Testing seven moments of three qubits

X, Y, Z are Pauli matrices. Does any state have these means?
  (a) ⟨X₃⟩ = −0.7, ⟨X₁Z₂⟩ = 0.9, ⟨Y₂Y₃⟩ = −0.1, ⟨Z₁Z₃⟩ = −0.4, ⟨X₁X₂Z₃⟩ = 0.4, ⟨X₁Z₂X₃⟩ = −0.8, ⟨Y₁Z₂Y₃⟩ = −0.4
  (b) ⟨X₃⟩ = 0, ⟨X₁Z₂⟩ = 0.4, ⟨Y₂Y₃⟩ = 0.2, ⟨Z₁Z₃⟩ = 0.8, ⟨X₁X₂Z₃⟩ = 0.4, ⟨X₁Z₂X₃⟩ = 0.4, ⟨Y₁Z₂Y₃⟩ = −0.4
  (c) ⟨X₃⟩ = −0.4, ⟨X₁Z₂⟩ = −0.1, ⟨Y₂Y₃⟩ = 0.7, ⟨Z₁Z₃⟩ = −0.3, ⟨X₁X₂Z₃⟩ = 0.7, ⟨X₁Z₂X₃⟩ = 0.5, ⟨Y₁Z₂Y₃⟩ = −0.1
  (d) ⟨X₃⟩ = 0, ⟨X₁Z₂⟩ = −0.7, ⟨Y₂Y₃⟩ = 0.5, ⟨Z₁Z₃⟩ = −0.6, ⟨X₁X₂Z₃⟩ = 0.6, ⟨X₁Z₂X₃⟩ = 0.6, ⟨Y₁Z₂Y₃⟩ = 0

(a) For A = x₁ + x₂·X₁Z₂ + x₃·X₃ + x₄·iY₂Z₃ + x₅·iZ₁Y₃ with real x, every state has ⟨A†A⟩ = xᵀMx ≥ 0. Here Mᵢⱼ is the real part of ⟨Oᵢ†Oⱼ⟩, for the operators O in A:
  M₁₁ = 1; M₁₂ = ⟨X₁Z₂⟩; M₁₃ = ⟨X₃⟩; M₁₄ = 0; M₁₅ = 0
  M₂₂ = 1; M₂₃ = ⟨X₁Z₂X₃⟩; M₂₄ = ⟨X₁X₂Z₃⟩; M₂₅ = ⟨Y₁Z₂Y₃⟩
  M₃₃ = 1; M₃₄ = ⟨Y₂Y₃⟩; M₃₅ = −⟨Z₁Z₃⟩
  M₄₄ = 1; M₄₅ = 0
  M₅₅ = 1
With the given numbers, M = [[1, 0.9, −0.7, 0, 0], [0.9, 1, −0.8, 0.4, −0.4], [−0.7, −0.8, 1, −0.1, 0.4], [0, 0.4, −0.1, 1, 0], [0, −0.4, 0.4, 0, 1]]. No principal 2 × 2 minor is negative. Completing squares,
  10xᵀMx = (2/5)(−2x₂ + 2x₃ + 5x₅)² + (1/10)(10x₁ + 9x₂ − 7x₃)² + (1/30)(3x₂ − x₃ + 40x₄)² + (1/780)(52x₃ + 5x₄)² − (2255/52)x₄².

The squared forms are independent, so a negative coefficient makes xᵀMx negative for some x, and no state has these means. For example, A = 2 − 2X₁Z₂ + iY₂Z₃ − iZ₁Y₃ demands 10 − 8⟨X₁Z₂⟩ − 4⟨X₁X₂Z₃⟩ + 4⟨Y₁Z₂Y₃⟩ ≥ 0, but 10 − 8·0.9 − 4·0.4 + 4·(−0.4) = −0.4.

(b) With the given numbers, M = [[1, 0.4, 0, 0, 0], [0.4, 1, 0.4, 0.4, −0.4], [0, 0.4, 1, 0.2, −0.8], [0, 0.4, 0.2, 1, 0], [0, −0.4, −0.8, 0, 1]]. Completing squares,
  5xᵀMx = (1/5)(5x₁ + 2x₂)² + (1/5)(2x₂ + x₃ + 5x₄)² + (1/5)(−2x₂ − 4x₃ + 5x₅)² + (13/5)x₂² + (8/5)x₃².

No square has a negative coefficient, which proves nothing by itself. But the means are those of |↑↑↑⟩ − |↑↓↓⟩ + 2|↓↑↓⟩ + 2|↓↓↓⟩ (with Z = 1 on ↑), of squared norm 10.

(c) With the given numbers, M = [[1, −0.1, −0.4, 0, 0], [−0.1, 1, 0.5, 0.7, −0.1], [−0.4, 0.5, 1, 0.7, 0.3], [0, 0.7, 0.7, 1, 0], [0, −0.1, 0.3, 0, 1]]. Completing squares,
  10xᵀMx = (1/10)(10x₁ − x₂ − 4x₃)² + (1/10)(7x₂ + 7x₃ + 10x₄)² + (1/10)(−x₂ + 3x₃ + 10x₅)² + (49/10)x₂² + (13/5)x₃².

The means pass, and are those of 2|↑↑↑⟩ − |↑↑↓⟩ + |↑↓↑⟩ − 2|↑↓↓⟩ + 2|↓↑↑⟩ + |↓↑↓⟩ + 2|↓↓↑⟩ − |↓↓↓⟩, of squared norm 20.

(d) With the given numbers, M = [[1, −0.7, 0, 0, 0], [−0.7, 1, 0.6, 0.6, 0], [0, 0.6, 1, 0.5, 0.6], [0, 0.6, 0.5, 1, 0], [0, 0, 0.6, 0, 1]]. Completing squares,
  10xᵀMx = (2/5)(3x₃ + 5x₅)² + (1/10)(10x₁ − 7x₂)² + (1/10)(6x₂ + 5x₃ + 10x₄)² + (3/2)(x₂ + 2x₃)² − (21/10)x₃².

No state has these means: A = 2 + 3X₁Z₂ − 2X₃ − iY₂Z₃ + iZ₁Y₃ demands 19 + 12⟨X₁Z₂⟩ − 8⟨X₃⟩ − 12⟨X₁Z₂X₃⟩ − 6⟨X₁X₂Z₃⟩ + 6⟨Y₁Z₂Y₃⟩ + 4⟨Y₂Y₃⟩ + 4⟨Z₁Z₃⟩ ≥ 0, but 19 + 12·(−0.7) − 12·0.6 − 6·0.6 + 4·0.5 + 4·(−0.6) = −0.6.